Size consistency of a 2-RDM bound: 4 electrons in 4 orbitals of NCl at 1.36 Å, far from one As=S bond of the molecule F[As]=S

A. NCl, with its nuclei 1.36 Å apart along z. We keep 4 electrons in 4 localized RHF/cc-pVDZ orbitals, and freeze the other 20. Filled in the mean field: 1 = px(N), 2 = σ(N–Cl). Empty: 3 = σ*(N–Cl), 4 = πy*(N–Cl).

B. The molecule AsFS (SMILES F[As]=S). Bond lengths in Å: As–S 2.01. We keep 4 electrons in 4 localized RHF/def2-SVP orbitals, and freeze the other 54. Filled in the mean field: 5 = σ(As–S), 6 = π(As–S). Empty: 7 = π*(As–S), 8 = σ*(As–S).

H = Σ h_pq E_pq + ½ Σ (pq|rs)(E_pq E_rs − δ_qr E_ps), where E_pq = a_p†a_q + b_p†b_q, and a and b annihilate up and down electrons. Our bounds are for this finite model, defined by these rounded integrals, with h_pq = h_qp, (pq|rs) = (qp|rs) = (rs|pq) and all others zero. All energies are in millihartree.
h11 = −2263, h22 = −3214, h33 = −1644, h44 = −2086, h55 = −2125, h66 = −1553, h77 = −1241, h88 = −1199, h23 = −314, h58 = 105, h67 = 93
(11|11) = 674, (11|22) = 594, (11|33) = 535, (11|44) = 574, (22|22) = 841, (22|33) = 662, (22|44) = 564, (33|33) = 595, (33|44) = 528, (44|44) = 611, (55|55) = 579, (55|66) = 402, (55|77) = 341, (55|88) = 432, (66|66) = 375, (66|77) = 322, (66|88) = 342, (77|77) = 333, (77|88) = 320, (88|88) = 377
(12|12) = 58, (13|13) = 30, (14|14) = 28, (23|23) = 139, (24|24) = 28, (34|34) = 34, (56|56) = 46, (57|57) = 11, (58|58) = 86, (67|67) = 88, (68|68) = 18, (78|78) = 20
(11|23) = 136, (22|23) = 74, (33|23) = 65, (44|23) = 108, (55|58) = −35, (55|67) = −24, (66|58) = −38, (66|67) = −47, (77|58) = 7, (77|67) = 13, (88|58) = −17, (88|67) = −12
(12|13) = 31, (24|34) = 23, (56|57) = −1, (56|68) = −5, (56|78) = 25, (57|68) = 14, (57|78) = 3, (58|67) = 65, (68|78) = 1

A and B are so far apart that they don't interact, but we treat them as one system, with one electron removed, so N = 7. Does the error of a lower bound add over the two, and how cheaply can we bound the energy E of the lowest doublet to within 1, using no density matrix that covers a whole molecule? The variational 2-RDM (two-electron reduced density matrix) lower bound, or bootstrap, is a semidefinite program. Its unknowns are the one- and two-body moments (expectation values), and it minimizes ⟨H⟩ under conditions that the true state meets. The moments that it finds, the minimizer, need not be those of any state. They can be taken real, and averaged over spin rotations, the changes of orbitals' signs that leave H unchanged and a common phase of A's orbitals. For an open shell, averaging over rotations makes the program smaller but the bound weaker. We start with the sum rules ⟨N⟩ = 7, ⟨E_pq N⟩ = 7⟨E_pq⟩ and ⟨S²⟩ = ¾, and with ⟨O†O⟩ ≥ 0 for every O that removes two electrons (the P condition), adds two (Q) or moves one (G). At each step we try further conditions, going on to larger ones, up to a limit, if none gains much. We shortlist them by their results, and from that list keep the cheapest that meets the target, or else the cheapest that gains at least three quarters as much as the best.

For orbital 1, say, α1 = a1†a1, β1 = b1†b1, α1′ = 1 − α1, n1 = E11, m1 = 2 − n1, q1 = n1 − 1, S1 is its spin, and z1, s1 and d1 project on zero, single and double occupation. A configuration lists the number of electrons in each orbital. The upper bound comes from a trial state, here the lowest doublet eigenvector, at −11674.81. Its main configurations, with their weights rounded down, are 22002100 95.1%, 22002010 2.4%, 02022100 1.2%, 22001011 0.33%, 22000102 0.24%, 20202100 0.24%. Numbers are computed in floating point unless they are called proved. Proved bounds are rounded outwards. Unproved energies and gains can be off by 1 in their last digit, as we round them so that they add up. Working uses the printed numbers, an expectation value given without working uses the unrounded moments, and a 0 may be a small number rounded.

The best way to share the electrons is A with 4 electrons and spin 0, at −7190.0843, and B with 3 electrons and spin ½, at −4484.7213. On each alone, P, Q and G leave gaps of 0.21 and 0.63, which add up to 0.84. H has no terms that link A and B, so equally good minimizers can differ in the moments that do, and a difference or violation there may cost no energy.

Step 1. P, Q and G give −11756.01, which leaves a gap of 81.20. We show a few of the moments, rounded, in units of 10⁻³. We mostly pick ones that differ a lot from the trial state's, or that a test below depends on.
moment | meaning | trial state | minimizer
m1 | holes in px(N) of A | 27 | 663
q6 | excess electrons in π(As–S) of B | −29 | 327
z1 | px(N) of A empty | 13 | 9
m1n3 | holes in px(N) of A times electrons in σ*(N–Cl) of A | 2 | 16
m1n4 | holes in px(N) of A times electrons in πy*(N–Cl) of A | 53 | 320
E76² | a pair from π(As–S) of B to π*(As–S) of B | 0 | −209
E32m1 | an electron from σ(N–Cl) of A to σ*(N–Cl) of A, times holes in px(N) of A | 1 | 70
Against the trial state, the minimizer changes the terms of H that move no electrons by −44.8. Among the others, it saves most on moving a pair from π(As–S) of B to π*(As–S) of B (−18.4), then an electron from σ(N–Cl) of A to σ*(N–Cl) of A (−14.7), then two electrons from σ(As–S) of B and π(As–S) of B to π*(As–S) of B and σ*(As–S) of B (−10.5).

From the trial state to the minimizer, A's mean number of electrons goes 4.0000 → 3.5036, its variance 0.0000 → 0.0050 and its squared spin 0.0000 → 0.5837. A's energy changes by +157.07, and B's by −238.27.

At each step we separately build a bound on each molecule's own energy, and may reserve a numbered test for one of them, even if other kinds of test promise more. To find the other numbered tests, we scan thousands of simple inequalities at the minimizer, and pick a few that it breaks, favouring short ones with a large estimated gain.

(1) X = m1 − n4, or 2 less the electrons in px(N) of A and πy*(N–Cl) of A, takes integer values, so X² ≥ X.
⟨X⟩ = ⟨m1 − n4⟩ = 663 − 167 = 496
⟨X²⟩ = ⟨m1 + n4 + 2 z1 + 2 d4 − 2 m1n4⟩ = 663 + 167 + 2(9) + 2(22) − 2(320) = 252
⟨½X(X − 1)⟩ = ½(252) − ½(496) = −122, which is impossible. The trial state gives 0.6.

(2) X = m1 + m2 − n3 − n4, or 4 less the electrons in molecule A, takes integer values, so X² ≥ X.
⟨X⟩ = ⟨m1 + m2 − n3 − n4⟩ = 663 + 10 − 10 − 167 = 496
⟨X²⟩ = ⟨m1 + m2 + n3 + n4 + 2 z1 + 2 z2 + 2 d3 + 2 d4 + 2 m1m2 − 2 m1n3 − 2 m1n4 − 2 m2n3 − 2 m2n4 + 2 n3n4⟩ = 663 + 10 + 10 + 167 + 2(9) + 2(4) + 2(4) + 2(22) + 2(16) − 2(16) − 2(320) − 2(18) − 2(12) + 2(12) = 252
⟨½X(X − 1)⟩ = ½(252) − ½(496) = −122, which is impossible. The trial state gives 0.

(3) Let F be the part of H on molecule A.
Diagonalizing it for each number of electrons and spin that can occur there, and rounding down to eighths, shows that F is at least: (0, 0) 0, (1, ½) −3274.5, (2, 0) −5663.125, (2, 1) −4969, (3, ½) −6745.5, (3, 3/2) −5955.25, (4, 0) −7190.125, (4, 1) −7170.25, (4, 2) −6067, (5, ½) −7066, (5, 3/2) −6623.875, (6, 0) −6358.875, (6, 1) −5994.875, (7, ½) −4752.5, (8, 0) −2499.
With X = n1 + n2 + n3 + n4 − 4, it follows that F ≥ L = −7190.5 − 445 X. This is a subsystem constraint.
As plain numbers, the minimizer has ⟨F⟩ = −7033.01 and ⟨X⟩ = −0.4964, so ⟨F − L⟩ = −7033.01 + 7190.5 + 445(−0.4964) ≈ −63.41, which is impossible. The trial state gives 0.42.

Erdahl's T1 condition is ⟨O†O + OO†⟩ ≥ 0 for any sum O of products of three annihilators. The three-body terms cancel. T2 is like T1, but for products of a creator followed by two annihilators. T2′ extends T2 by letting each of its two squares add its own single annihilators, on any of the same orbitals, to O. Braces limit O to some orbitals. Three sets in braces give the orbitals for each of O's three factors. We can ask that a few orbitals have a positive reduced density matrix, with only the electron numbers and spins that the other orbitals can complete. Its higher moments are new unknowns, shared with any other condition on those orbitals.
A condition's cost is its number of Lagrange multipliers: one for an equation or inequality, and r(r + 1)/2 for each spin block with r rows, which makes 6304 for P, Q and G. Its least eigenvalue is that of its matrix at the current minimizer, in the moments' units, with a row for each distinct product of operators. Its gain is the rise in the bound when we add it and solve again. A density matrix has a row for each allowed state. Higher moments are chosen to make the least eigenvalue as large as possible, even where kept conditions share them.
We usually include T1 or T2 on one whole molecule, drawn at random. To search for good orbitals for another condition, we estimate the gains of many choices, solve with up to three of the most promising, and list the best. Other candidates may just take the orbitals of a numbered test. In all we solve with 11 conditions, and list 8.
condition | cost | least eigenvalue | gain
(3) alone | 1 | – | 62.63
(2) alone | 1 | – | 76.63
density matrix of {1,4} | 15 | −17 | 43.99
T2′ on {1,5} | 81 | −2.2 | 0.02
T2 on {4,5,8}†{6,7}{6,7} | 84 | −24 | 1.05
T1 on {1,6}{1,7}{4,6,7} | 130 | −69 | 34.70
T1 on {1,4,6,7} | 220 | −69 | 34.70
T1 on {1,2,3,4} | 220 | −68 | 21.49
We keep (2) alone, and the gap falls to 4.57.

Step 2. The unit is now 10⁻⁴.
moment | meaning | trial state | minimizer
m1 | holes in px(N) of A | 270 | 1819
z5 | σ(As–S) of B empty | 28 | 48
m1m5 | holes in px(N) of A times holes in σ(As–S) of B | 3 | 313
E32 | an electron from σ(N–Cl) of A to σ*(N–Cl) of A | −15 | 195
E76² | a pair from π(As–S) of B to π*(As–S) of B | 0 | −703

A's mean number of electrons goes 4.0000 → 3.8545, its variance 0.0000 → 0.1243 and its squared spin 0.0000 → 0.1312. A's energy changes by +62.56, and B's by −67.13.

(4) The spin of σ(As–S) of B can't pair fully with π(As–S) of B and σ*(As–S) of B at once. They have spin j ≤ 1, and its product with a spin ½ is at least −(j + 1)/2. So S5·(S6 + S8) ≥ −s5.
⟨s5 + S5·S6 + S5·S8⟩ = 66 + (−36) + (−48) = −18, which is impossible. The trial state gives 12.6.

(5) This tests the amplitude for moving a pair from px(N) of A to πy*(N–Cl) of A with the T2 operators u = b5†a1b1 and v = b5†a4b4, writing (u,v) for ⟨u†v + vu†⟩.
(u,u) = ⟨α1β1β5′ + α1′β1′β5⟩ = ⟨β5′ + α1′β1′ − α1′β5′ − β1′β5′⟩ = 81 + 115 − 78 − 78 = 40
(v,v) = ⟨α4β4β5′ + α4′β4′β5⟩ = ⟨1 − α4 − β4 − β5′ + α4β4 + α4β5′ + β4β5′⟩ = 10000 − 181 − 181 − 81 + 135 + 0 + 0 = 9692
(u,v) = ⟨a4†b4†b1a1⟩ = −1018
For O = 10u + v, (O,O) = 100(40) + 9692 + 20(−1018) = −6668, which is impossible. The trial state gives 5725. Mixing in 6668/12393 ≈ 54% of the trial state would repair it, so alone it can close at most that much of the gap.

(6) Let F be the part of H on molecule B.
Diagonalizing it for each number of electrons and spin that can occur there shows that F is at least: (0, 0) 0, (1, ½) −2136.875, (2, 0) −3687.625, (2, 1) −3342.75, (3, ½) −4484.75, (3, 3/2) −4005.75, (4, 0) −4920.25, (4, 1) −4812, (4, 2) −4228, (5, ½) −4912.625, (5, 3/2) −4599.875, (6, 0) −4587.5, (6, 1) −4358.625, (7, ½) −3716.125, (8, 0) −2474.
With X = n5 + n6 + n7 + n8 − 3 and T = S5 + S6 + S7 + S8, it follows that F ≥ L = −4525.25 − 576 X + 181 X² + 54 T².
As plain numbers, the minimizer has ⟨F⟩ = −4551.85, ⟨X⟩ = 0.1455, ⟨X²⟩ = 0.1455 and ⟨T²⟩ = 0.6502, so ⟨F − L⟩ = −4551.85 + 4525.25 + 576(0.1455) − 181(0.1455) − 54(0.6502) ≈ −4.24, which is impossible. The trial state gives 0.03.

We solve with 15 conditions, and list 11.
condition | cost | least eigenvalue | gain
(6) alone | 1 | – | 1.54
(5) alone | 1 | – | 0.35
(3) alone | 1 | – | 1.42
(5) with any coefficients | 3 | −67 | 0.35
T1 on {1,2,3} | 37 | −17 | 0.84
density matrix of {1,2,3} | 105 | −3.1 | 1.48
(4) for every choice of orbitals | 168 | – | 0.16
T2 on {7,8}†{5,6}{7,8} | 172 | −32 | 0.33
T1 on {5,6,7,8} | 220 | −60 | 2.42
T2′ on {1,2,3} | 606 | −31 | 1.38
T2 on {5,6,7,8} | 2380 | −70 | 2.38
We keep T1 on {5,6,7,8}, and the gap falls to 2.15.

Step 3.
moment | meaning | trial state | minimizer
m1 | holes in px(N) of A | 270 | 988
q6 | excess electrons in π(As–S) of B | −286 | 334
E32 | an electron from σ(N–Cl) of A to σ*(N–Cl) of A | −15 | 79
E32m1 | an electron from σ(N–Cl) of A to σ*(N–Cl) of A, times holes in px(N) of A | 13 | 115
E31E12 | electrons from px(N) of A to σ*(N–Cl) of A and from σ(N–Cl) of A to px(N) of A | 7 | −105

A's mean number of electrons goes 4.0000 → 3.9361, its variance 0.0000 → 0.0599 and its squared spin 0.0000 → 0.0651. A's energy changes by +26.83, and B's by −28.98.

(7) This tests the amplitude for moving an electron from σ(N–Cl) of A to σ*(N–Cl) of A with the T2 operators u = b2†a2a3 and v = b1†a1a2.
(u,u) = ⟨α2β2′α3 + α2′β2α3′⟩ = ⟨α2′ − α2′β2′ − α2′α3 + β2′α3⟩ = 36 − 35 − 36 + 35 = 0
(v,v) = ⟨α1β1′α2 + α1′β1α2′⟩ = ⟨β1′ − α1′β1′ + α1′α2′ − β1′α2′⟩ = 494 − 127 + 20 − 22 = 365
(u,v) = ⟨a3†b1†b2a1⟩ = −54
For O = 7u + v, (O,O) = 49(0) + 365 + 14(−54) = −391, which is impossible. The trial state gives 0.

(8) Let F be the part of H on molecule A.
Diagonalizing it for each number of electrons and spin that can occur there shows that F is at least: (0, 0) 0, (1, ½) −3274.5, (2, 0) −5663.125, (2, 1) −4969, (3, ½) −6745.5, (3, 3/2) −5955.25, (4, 0) −7190.125, (4, 1) −7170.25, (4, 2) −6067, (5, ½) −7066, (5, 3/2) −6623.875, (6, 0) −6358.875, (6, 1) −5994.875, (7, ½) −4752.5, (8, 0) −2499.
With X = n1 + n2 + n3 + n4 − 4 and T = S1 + S2 + S3 + S4, it follows that F ≥ L = −7190.5 − 160 X + 277 X² + 10 T².
As plain numbers, the minimizer has ⟨F⟩ = −7163.25, ⟨X⟩ = −0.0639, ⟨X²⟩ = 0.0639 and ⟨T²⟩ = 0.0651, so ⟨F − L⟩ = −7163.25 + 7190.5 + 160(−0.0639) − 277(0.0639) − 10(0.0651) ≈ −1.33, which is impossible. The trial state gives 0.42. So alone it can close at most 1.33/1.75 ≈ 76% of the gap.

The Brillouin conditions are ⟨[H, E_pq]⟩ = 0, which holds in any eigenstate.
We solve with 10 conditions, and list 7.
condition | cost | least eigenvalue | gain
(8) alone | 1 | – | 0.82
(7) with any coefficients | 3 | −7.8 | 0.24
Brillouin conditions | 28 | – | 0.00
density matrix of {2,3,4} | 105 | −1.6 | 1.13
T1 on {1,2,3}{1,2,3}{1,2,4} | 163 | −18 | 1.05
T1 on {1,2,3,4} | 220 | −24 | 1.20
T2′ on {2,3,4} | 606 | −26 | 0.95
We keep T1 on {1,2,3,4}, and the gap falls to 0.95.

In place of our additions, the density matrices of {1,2,3,4} and {5,6,7,8} would treat each molecule exactly, cost 1888 and leave 0.00. Since H conserves A's number of electrons, we could also fix it with further sum rules, and take the least of the bounds for all possible numbers. For those nearest the trial state's, P, Q and G alone then give −11667.42 for 3, −11675.83 for 4 and −10754.25 for 5.

Our three additions cost 441, and meet the target. Leaving out each addition in turn would lose 30.60, 2.09 and 1.20. For comparison, P, Q and G would leave 31.17 with all of T1 at a cost of 15792, or 76.02 with all of T2′ at a cost of 164856.

For the member of the multiplet with Sz = S, which S₊ annihilates, instead of the average over rotations, P, Q and G alone would cost 18200 and leave an energy gap of 68.65.

For the conditions that we kept, the Lagrange multipliers write H as a constant plus terms with nonnegative expectation values (a sum-of-squares certificate, too long to print). Rounding them and the trial state, checking in exact arithmetic and rounding the result outwards proves −11675.77 ≤ E ≤ −11674.80.
Evaluating the certificate in the trial state shows where the remaining gap is, rounded so as to add up: 0.02 in P, 0.01 in Q, 0.28 in G, 0.63 in T1 on {5,6,7,8} and 0.01 in T1 on {1,2,3,4}. The other condition has under 0.01.